Testing a trial state with one node for a Morse-like well

(a) A particle on the line has H = −d²/dx² + V with V = (1/4)e^(−3x) + (1/4)e^(−2x) − 10e^(−x) (ħ²/2m = 1). E₀ < E₁ < … are its levels. Put y = e^(−x) > 0, so that y′ = −y and V = y³/4 + y²/4 − 10y. The state ψ = (y − 5/2)φ with φ = y⁶ e^(−2y) has as many nodes as the eigenfunction of E₁, and mean energy C. Prove or refute the claim E₁ ≤ C.
(b) As in (a), with V = (1/4)e^(−3x) + (1/2)e^(−2x) − 10e^(−x) (which becomes y³/4 + y²/2 − 10y), ψ = (y − 7/3)φ and φ = y⁵ e^(−2y).

Bounds are rounded outwards (lower ones down, upper ones up), and C is rounded towards E₁. Gaps and percentages come from the rounded numbers as printed.

(a) The variational principle covers the trial state only if it is orthogonal to the exact lowest state. Here ψ′/φ = 2y² − 12y + 15. Averaging over the normalized φ², ⟨yⁿ⁺¹⟩/⟨yⁿ⟩ = (n + 12)/4, so ⟨y⟩ = 3, ⟨y²⟩ = 39/4, ⟨y³⟩ = 273/8, ⟨y⁴⟩ = 4095/32 and ⟨y⁵⟩ = 4095/8. Then
  norm = ⟨y² − 5y + 25/4⟩ = 39/4 − 15 + 25/4 = 1
  kinetic = ⟨4y⁴ − 48y³ + 204y² − 360y + 225⟩ = 4095/8 − 1638 + 1989 − 1080 + 225 = 63/8
  potential = ⟨y⁵/4 − y⁴ − 155y³/16 + 825y²/16 − 125y/2⟩ = 4095/32 − 4095/32 − 42315/128 + 32175/64 − 375/2 = −1965/128
so C = (63/8 − 1965/128) = −957/128 > −7.48.

The Morse potential V₀ = 121y²/64 − 407y/32 has levels eₙ = −(33/8 − n)² for n < 33/8, and a continuum from 0. Since
  V − V₀ = y³/4 − 105y²/64 + 87y/32 = (1/4)y(y − 105/32)² + 111y/4096 ≥ 0
min–max gives E₁ ≥ −625/64.

A second Ritz value is always an upper bound. Take φ = y³ e^(−3y/2) and the orthogonal χ = (y − 2)φ. Matrix elements are taken as (g, Hh) = ∫(g′h′ + Vgh). Averaging over the normalized φ², ⟨yⁿ⁺¹⟩/⟨yⁿ⟩ = (n + 6)/3, so ⟨y⟩ = 2, ⟨y²⟩ = 14/3, ⟨y³⟩ = 112/9, ⟨y⁴⟩ = 112/3 and ⟨y⁵⟩ = 1120/9. Then
  (φ, Hφ) = ⟨y³/4 + 5y²/2 − 19y + 9⟩ = 28/9 + 35/3 − 38 + 9 = −128/9
  (φ, Hχ) = ⟨y⁴/4 + 2y³ − 51y²/2 + 50y − 18⟩ = 28/3 + 224/9 − 119 + 100 − 18 = −25/9
  (χ, Hχ) = ⟨y⁵/4 + 3y⁴/2 − 31y³ + 108y² − 124y + 36⟩ = 280/9 + 56 − 3472/9 + 504 − 248 + 36 = −20/3
  ‖χ‖² = ⟨y² − 4y + 4⟩ = 14/3 − 8 + 4 = 2/3
The Ritz values solve (E + 128/9)(E + 10) = 625/54, so E₀ ≤ −109/9 − √((19/9)² + 625/54) < −16.11 and E₁ ≤ −109/9 + √((19/9)² + 625/54) = 7√106/18 − 109/9 < −8.10. That is less than C, so the claim is true here.

So −9.77 ≤ E₁ ≤ −8.10, a gap of 21% of the spacing E₁ − E₀ (7.94). Numerically (uncertified) E₁ ≈ −8.209. On the same scale the lower bound misses it by 20%, and the upper by 1.4%.

(b) Here ψ′/φ = 2y² − 32y/3 + 35/3. Averaging over the normalized φ², ⟨yⁿ⁺¹⟩/⟨yⁿ⟩ = (n + 10)/4, so ⟨y⟩ = 5/2, ⟨y²⟩ = 55/8, ⟨y³⟩ = 165/8, ⟨y⁴⟩ = 2145/32 and ⟨y⁵⟩ = 15015/64. Then
  norm = ⟨y² − 14y/3 + 49/9⟩ = 55/8 − 35/3 + 49/9 = 47/72
  kinetic = ⟨4y⁴ − 128y³/3 + 1444y²/9 − 2240y/9 + 1225/9⟩ = 2145/8 − 880 + 19855/18 − 5600/9 + 1225/9 = 365/72
  potential = ⟨y⁵/4 − 2y⁴/3 − 395y³/36 + 889y²/18 − 490y/9⟩ = 15015/256 − 715/16 − 21725/96 + 48895/144 − 1225/9 = −6835/768
so C = (365/72 − 6835/768)/(47/72) = −8825/1504 > −5.87.

The Morse potential V₀ = 49y²/25 − 301y/25 has levels eₙ = −(19/5 − n)² for n < 19/5, and a continuum from 0. Since
  V − V₀ + 1/3 = y³/4 − 73y²/50 + 51y/25 + 1/3 = (y − 3)²(y/4 + 1/27) + 2y²/675 + 11y/900 ≥ 0
min–max gives E₁ ≥ −196/25 − 1/3 = −613/75.

Take φ = y³ e^(−5y/3) and the orthogonal χ = (y − 9/5)φ. Averaging over the normalized φ², ⟨yⁿ⁺¹⟩/⟨yⁿ⟩ = 3(n + 6)/10, so ⟨y⟩ = 9/5, ⟨y²⟩ = 189/50, ⟨y³⟩ = 1134/125, ⟨y⁴⟩ = 15309/625 and ⟨y⁵⟩ = 45927/625. Then
  (φ, Hφ) = ⟨y³/4 + 59y²/18 − 20y + 9⟩ = 567/250 + 1239/100 − 36 + 9 = −6171/500
  (φ, Hχ) = ⟨y⁴/4 + 509y³/180 − 827y²/30 + 48y − 81/5⟩ = 15309/2500 + 32067/1250 − 52101/500 + 432/5 − 81/5 = −2781/1250
  (χ, Hχ) = ⟨y⁵/4 + 107y⁴/45 − 10297y³/300 + 5231y²/50 − 108y + 729/25⟩ = 45927/2500 + 182007/3125 − 1946133/6250 + 988659/2500 − 972/5 + 729/25 = −14202/3125
  ‖χ‖² = ⟨y² − 18y/5 + 81/25⟩ = 189/50 − 162/25 + 81/25 = 27/50
The Ritz values solve (E + 6171/500)(E + 1052/125) = 286443/31250, so E₀ ≤ −10379/1000 − √((1963/1000)² + 286443/31250) < −13.98 and E₁ ≤ −10379/1000 + √((1963/1000)² + 286443/31250) < −6.77. That is less than C, so the claim is true here.

So −8.18 ≤ E₁ ≤ −6.77, a gap of 20% of the spacing E₁ − E₀ (7.20). Numerically (uncertified) E₁ ≈ −6.842. On the same scale the lower bound misses it by 19%, and the upper by 1.0%.